Symmetry sectors of spinless fermions on a pentagon

The bonds ⟨ij⟩ are 1–2, 1–5, 2–3, 3–4, 4–5. N fermions have H = Σ [V nᵢnⱼ − t(cᵢ†cⱼ + cⱼ†cᵢ)]. Enclose the lowest eigenvalue E₀, and find its symmetry, for
  (a) N = 3; t = 1; V = −1
  (b) N = 3; t = 3; V = −1
  (c) N = 3; t = 1; V = −2
  (d) N = 3; t = 1; V = 1

The distance from E₀ to the levels of any other sector is rounded down.

(a) Label each site by its occupation, and order the creation operators by site. A symmetry relabels them, and reordering gives a sign. Split the 10 states by their sign under the site swap (1 2)(3 5). In a sector, the amplitudes of a few configurations fix the rest, and each row below gives Hψ at one of them.

Sector (+), on 11100, 10110, 10101, 10011: [[−2, 0, 1, 0], [0, −1, −1, 1], [1, −1, 0, −1], [0, 1, −1, −2]]. Each diagonal entry, less the sizes of the rest of its row, gives the start of a Gershgorin disc: −3, −3, −3, −4. So no level is below −4.

Sector (−), on 11100, 11010, 10110, 10101, 10011, 00111: [[−2, −1, 0, −1, 0, 0], [−2, −1, −2, 0, 0, 0], [0, −1, −1, −1, −1, −1], [−1, 0, −1, −2, −1, 0], [0, 0, −1, −1, −2, 0], [0, 0, −2, 0, 0, −2]]. Its characteristic polynomial is x⁶ + 10x⁵ + 31x⁴ + 20x³ − 53x² − 75x − 22 = (x² + 5x + 2)(x⁴ + 5x³ + 4x² − 10x − 11). At x = −3 − u, x⁴ + 5x³ + 4x² − 10x − 11 is u⁴ + 7u³ + 13u² + 7u + 1, which has no zero for u ≥ 0. The lowest root is −5/2 − √17/2 ≈ −4.5616.

So E₀ = −5/2 − √17/2 ≈ −4.5616, in sector (−). Every level of the other sector is at least 0.56 higher. A bound from the fully symmetric sector alone would have been false.

(b) Split the 10 states by their sign under the site swap (1 2)(3 5).

Sector (+), on 11100, 10110, 10101, 10011: [[−2, 0, 3, 0], [0, −1, −3, 3], [3, −3, 2, −3], [0, 3, −3, −2]]. Gershgorin's discs start at −5, −7, −7, −8. So no level is below −8.

Sector (−), on 11100, 11010, 10110, 10101, 10011, 00111: [[−2, −3, 0, −3, 0, 0], [−6, −1, −6, 0, 0, 0], [0, −3, −1, −3, −3, −3], [−3, 0, −3, −4, −3, 0], [0, 0, −3, −3, −2, 0], [0, 0, −6, 0, 0, −2]]. Its polynomial is x⁶ + 12x⁵ − 33x⁴ − 564x³ − 639x² + 2793x + 1562 = (x − 2)(x + 11)(x⁴ + 3x³ − 38x² − 156x − 71). At x = −5 − u, x⁴ + 3x³ − 38x² − 156x − 71 is u⁴ + 17u³ + 67u² + 51u + 9. The factor x + 11 vanishes at −11 and x − 2 vanishes at 2. The lowest root is −11.

So E₀ = −11, in sector (−). Every level of the other sector is at least 3.00 higher. A bound from the fully symmetric sector alone would have been false.

(c) Split the 10 states by their sign under the site swap (1 2)(3 5).

Sector (+), on 11100, 10110, 10101, 10011: [[−4, 0, 1, 0], [0, −2, −1, 1], [1, −1, −1, −1], [0, 1, −1, −4]]. Its polynomial is x⁴ + 11x³ + 38x² + 37x − 11 = (x² + 4x − 1)(x² + 7x + 11). The factor x² + 7x + 11 first vanishes at −7/2 − √5/2 ≈ −4.62 and x² + 4x − 1 first vanishes at −2 − √5 ≈ −4.24. The lowest root is −7/2 − √5/2 ≈ −4.6180.

Sector (−), on 11100, 11010, 10110, 10101, 10011, 00111: [[−4, −1, 0, −1, 0, 0], [−2, −2, −2, 0, 0, 0], [0, −1, −2, −1, −1, −1], [−1, 0, −1, −3, −1, 0], [0, 0, −1, −1, −4, 0], [0, 0, −2, 0, 0, −4]]. Its polynomial is x⁶ + 19x⁵ + 138x⁴ + 473x³ + 741x² + 356x − 132 = (x + 2)(x + 6)(x² + 4x − 1)(x² + 7x + 11). The factor x² + 7x + 11 first vanishes at −7/2 − √5/2 ≈ −4.62 and x² + 4x − 1 first vanishes at −2 − √5 ≈ −4.24. The lowest root is −6.

So E₀ = −6, in sector (−). Every level of the other sector is at least 1.38 higher. A bound from the fully symmetric sector alone would have been false.

(d) Split the 10 states by their sign under the site swap (1 2)(3 5).

Sector (+), on 11100, 10110, 10101, 10011: [[2, 0, 1, 0], [0, 1, −1, 1], [1, −1, 2, −1], [0, 1, −1, 2]]. Gershgorin's discs start at 1, −1, −1, 0. So no level is below −1.

Sector (−), on 11100, 11010, 10110, 10101, 10011, 00111: [[2, −1, 0, −1, 0, 0], [−2, 1, −2, 0, 0, 0], [0, −1, 1, −1, −1, −1], [−1, 0, −1, 0, −1, 0], [0, 0, −1, −1, 2, 0], [0, 0, −2, 0, 0, 2]]. Its polynomial is x⁶ − 8x⁵ + 15x⁴ + 20x³ − 75x² + 47x − 6 = (x − 3)(x + 2)(x⁴ − 7x³ + 14x² − 8x + 1). At x = −u, x⁴ − 7x³ + 14x² − 8x + 1 is u⁴ + 7u³ + 14u² + 8u + 1. The factor x + 2 vanishes at −2 and x − 3 vanishes at 3. The lowest root is −2.

So E₀ = −2, in sector (−). Every level of the other sector is at least 1.00 higher. A bound from the fully symmetric sector alone would have been false.